The minimal polynomial of six Pauli strings on two qubits

Each site has a spin ½ with Pauli matrices X, Y, Z, and a string is a product of these. Without writing a matrix, find the lowest eigenvalue E₀ of
  (a) H = −X₂ + 2Z₁X₂ + X₁Z₂ − 2Y₁Z₂ − X₁Y₂ − Y₁Y₂
  (b) H = −2X₂ − 2Z₁X₂ − 2X₁Z₂ + Y₁Z₂ + 3X₁Y₂ − 4Y₁Y₂
  (c) H = X₂ + Z₁X₂ + X₁Z₂ + Y₁Z₂ − X₁Y₂ + Y₁Y₂
  (d) H = −X₂ − 3Z₁X₂ − X₁Z₂ − 3Y₁Z₂ − X₁Y₂ + 2Y₁Y₂

(a) In H², only commuting pairs leave cross terms:
  2(−X₂)(2Z₁X₂) = −4Z₁
  2(2Z₁X₂)(X₁Z₂) = 4Y₁Y₂
  2(2Z₁X₂)(−2Y₁Z₂) = 8X₁Y₂
  2(2Z₁X₂)(−X₁Y₂) = 4Y₁Z₂
  2(2Z₁X₂)(−Y₁Y₂) = −4X₁Z₂
  2(X₁Z₂)(−Y₁Y₂) = −2Z₁X₂
  2(−2Y₁Z₂)(−X₁Y₂) = −4Z₁X₂
Multiplying on,
  H² = 12 − 4Z₁ + 8X₁Y₂ + 4Y₁Y₂ − 4X₁Z₂ + 4Y₁Z₂ − 6Z₁X₂
  H³ = −36 − 20X₂ + 56Z₁X₂ + 26X₁Z₂ − 46Y₁Z₂ − 32X₁Y₂ − 26Y₁Y₂ + 6Z₁
  H⁴ = 308 − 96Z₁ + 240X₁Y₂ + 144Y₁Y₂ − 144X₁Z₂ + 192Y₁Z₂ + 48X₂ − 240Z₁X₂

Try H⁴ = a + bH + cH² + dH³. Four of the coefficients require
  X₂: −b − 20d = 48
  Z₁: −4c + 6d = −96
  constant: a + 12c − 36d = 308
  Z₁X₂: 2b − 6c + 56d = −240
The only solution is a = 20, b = −48, c = 24, d = 0, and it fits every string. No lower degree works, so the eigenvalues are exactly the roots of x⁴ − 24x² + 48x − 20 = (x² + 4x − 10)(x² − 4x + 2). The factor x² + 4x − 10 first vanishes at −2 − √14 ≈ −5.74 and x² − 4x + 2 first vanishes at 2 − √2 ≈ 0.59. The lowest root is −2 − √14 ≈ −5.7417.

Dividing out that root leaves q(x) = x³ + (−2 − √14)x² + (−6 + 4√14)x + 4 − 2√14, with q(E₀) = −224 − 56√14, and the projector on the lowest level is
  q(H)/q(E₀) = (1/4)[1 + (√14/14)X₂ − Z₁X₂ − (√14/7)X₁Z₂ + (3√14/14)Y₁Z₂ + (3√14/14)X₁Y₂ + (√14/7)Y₁Y₂ − (√14/14)Z₁].
Its trace is 4·(1/4) = 1, the number of ground states, and each coefficient in the bracket is that string's mean over them. As a check, ⟨H⟩ = −√14/14 + 2·(−1) − √14/7 − 2·(3√14/14) − 3√14/14 − √14/7 = −2 − √14.

(b) The cross terms are
  2(−2X₂)(−2Z₁X₂) = 8Z₁
  2(−2Z₁X₂)(−2X₁Z₂) = 8Y₁Y₂
  2(−2Z₁X₂)(Y₁Z₂) = 4X₁Y₂
  2(−2Z₁X₂)(3X₁Y₂) = 12Y₁Z₂
  2(−2Z₁X₂)(−4Y₁Y₂) = 16X₁Z₂
  2(−2X₁Z₂)(−4Y₁Y₂) = 16Z₁X₂
  2(Y₁Z₂)(3X₁Y₂) = −6Z₁X₂
Multiplying on,
  H² = 38 + 8Z₁ + 4X₁Y₂ + 8Y₁Y₂ + 16X₁Z₂ + 12Y₁Z₂ + 10Z₁X₂
  H³ = −60 − 92X₂ − 212Z₁X₂ − 132X₁Z₂ + 16Y₁Z₂ + 128X₁Y₂ − 204Y₁Y₂ − 20Z₁
  H⁴ = 2088 + 608Z₁ + 64X₁Y₂ + 928Y₁Y₂ + 1376X₁Z₂ + 832Y₁Z₂ + 160X₂ + 920Z₁X₂

Try H⁴ = a + bH + cH² + dH³. Four of the coefficients require
  X₂: −2b − 92d = 160
  Z₁: 8c − 20d = 608
  constant: a + 38c − 60d = 2088
  Z₁X₂: −2b + 10c − 212d = 920
The only solution is a = −800, b = −80, c = 76, d = 0, which fits every string and gives x⁴ − 76x² + 80x + 800 = (x² + 4x − 40)(x² − 4x − 20). The factor x² + 4x − 40 first vanishes at −2 − 2√11 ≈ −8.63 and x² − 4x − 20 first vanishes at 2 − 2√6 ≈ −2.90. The lowest root is −2 − 2√11 ≈ −8.6332.

Now q(x) = x³ + (−2 − 2√11)x² + (−28 + 8√11)x − 40 + 40√11, with q(E₀) = −704 − 144√11, and
  q(H)/q(E₀) = (1/4)[1 + (√11/11)X₂ + Z₁X₂ + (3√11/11)X₁Z₂ + (√11/11)Y₁Z₂ − (√11/11)X₁Y₂ + (3√11/11)Y₁Y₂ + (√11/11)Z₁].
Its trace is 4·(1/4) = 1. As a check, ⟨H⟩ = −2·(√11/11) − 2 − 2·(3√11/11) + √11/11 + 3·(−√11/11) − 4·(3√11/11) = −2 − 2√11.

(c) The cross terms are
  2(X₂)(Z₁X₂) = 2Z₁
  2(Z₁X₂)(X₁Z₂) = 2Y₁Y₂
  2(Z₁X₂)(Y₁Z₂) = −2X₁Y₂
  2(Z₁X₂)(−X₁Y₂) = 2Y₁Z₂
  2(Z₁X₂)(Y₁Y₂) = 2X₁Z₂
  2(X₁Z₂)(Y₁Y₂) = 2Z₁X₂
  2(Y₁Z₂)(−X₁Y₂) = 2Z₁X₂
Multiplying on,
  H² = 6 + 2Z₁ − 2X₁Y₂ + 2Y₁Y₂ + 2X₁Z₂ + 2Y₁Z₂ + 4Z₁X₂
  H³ = 12 + 8X₂ + 16Z₁X₂ + 12X₁Z₂ + 12Y₁Z₂ − 12X₁Y₂ + 12Y₁Y₂ + 4Z₁

Try H³ = a + bH + cH². Three of the coefficients require
  X₂: b = 8
  Z₁: 2c = 4
  constant: a + 6c = 12
The only solution is a = 0, b = 8, c = 2, which fits every string and gives x³ − 2x² − 8x = x(x − 4)(x + 2). The lowest root is −2.

Now q(x) = x² − 4x, with q(E₀) = 12, and
  q(H)/q(E₀) = (1/2)[1 − (2/3)X₂ − (1/3)X₁Z₂ − (1/3)Y₁Z₂ + (1/3)X₁Y₂ − (1/3)Y₁Y₂ + (1/3)Z₁].
Its trace is 4·(1/2) = 2. As a check, ⟨H⟩ = −2/3 − 1/3 − 1/3 − 1/3 − 1/3 = −2.

(d) The cross terms are
  2(−X₂)(−3Z₁X₂) = 6Z₁
  2(−3Z₁X₂)(−X₁Z₂) = 6Y₁Y₂
  2(−3Z₁X₂)(−3Y₁Z₂) = −18X₁Y₂
  2(−3Z₁X₂)(−X₁Y₂) = −6Y₁Z₂
  2(−3Z₁X₂)(2Y₁Y₂) = −12X₁Z₂
  2(−X₁Z₂)(2Y₁Y₂) = −4Z₁X₂
  2(−3Y₁Z₂)(−X₁Y₂) = −6Z₁X₂
Multiplying on,
  H² = 25 + 6Z₁ − 18X₁Y₂ + 6Y₁Y₂ − 12X₁Z₂ − 6Y₁Z₂ − 10Z₁X₂
  H³ = 90 − 43X₂ − 171Z₁X₂ − 63X₁Z₂ − 139Y₁Z₂ − 73X₁Y₂ + 96Y₁Y₂ + 10Z₁
  H⁴ = 1301 + 300Z₁ − 1020X₁Y₂ + 540Y₁Y₂ − 720X₁Z₂ − 660Y₁Z₂ − 120X₂ − 860Z₁X₂

Try H⁴ = a + bH + cH² + dH³. Four of the coefficients require
  X₂: −b − 43d = −120
  Z₁: 6c + 10d = 300
  constant: a + 25c + 90d = 1301
  Z₁X₂: −3b − 10c − 171d = −860
The only solution is a = 51, b = 120, c = 50, d = 0, which fits every string and gives x⁴ − 50x² − 120x − 51 = (x² − 6x − 17)(x² + 6x + 3). The factor x² + 6x + 3 first vanishes at −3 − √6 ≈ −5.45 and x² − 6x − 17 first vanishes at 3 − √26 ≈ −2.10. The lowest root is −3 − √6 ≈ −5.4495.

Now q(x) = x³ + (−3 − √6)x² + (−35 + 6√6)x − 51 + 17√6, with q(E₀) = −144 − 32√6, and
  q(H)/q(E₀) = (1/4)[1 + (√6/6)X₂ + Z₁X₂ − (√6/6)X₁Z₂ + (√6/3)Y₁Z₂ − (√6/3)X₁Y₂ − (√6/6)Y₁Y₂ + (√6/6)Z₁].
Its trace is 4·(1/4) = 1. As a check, ⟨H⟩ = −√6/6 − 3 + √6/6 − 3·(√6/3) + √6/3 + 2·(−√6/6) = −3 − √6.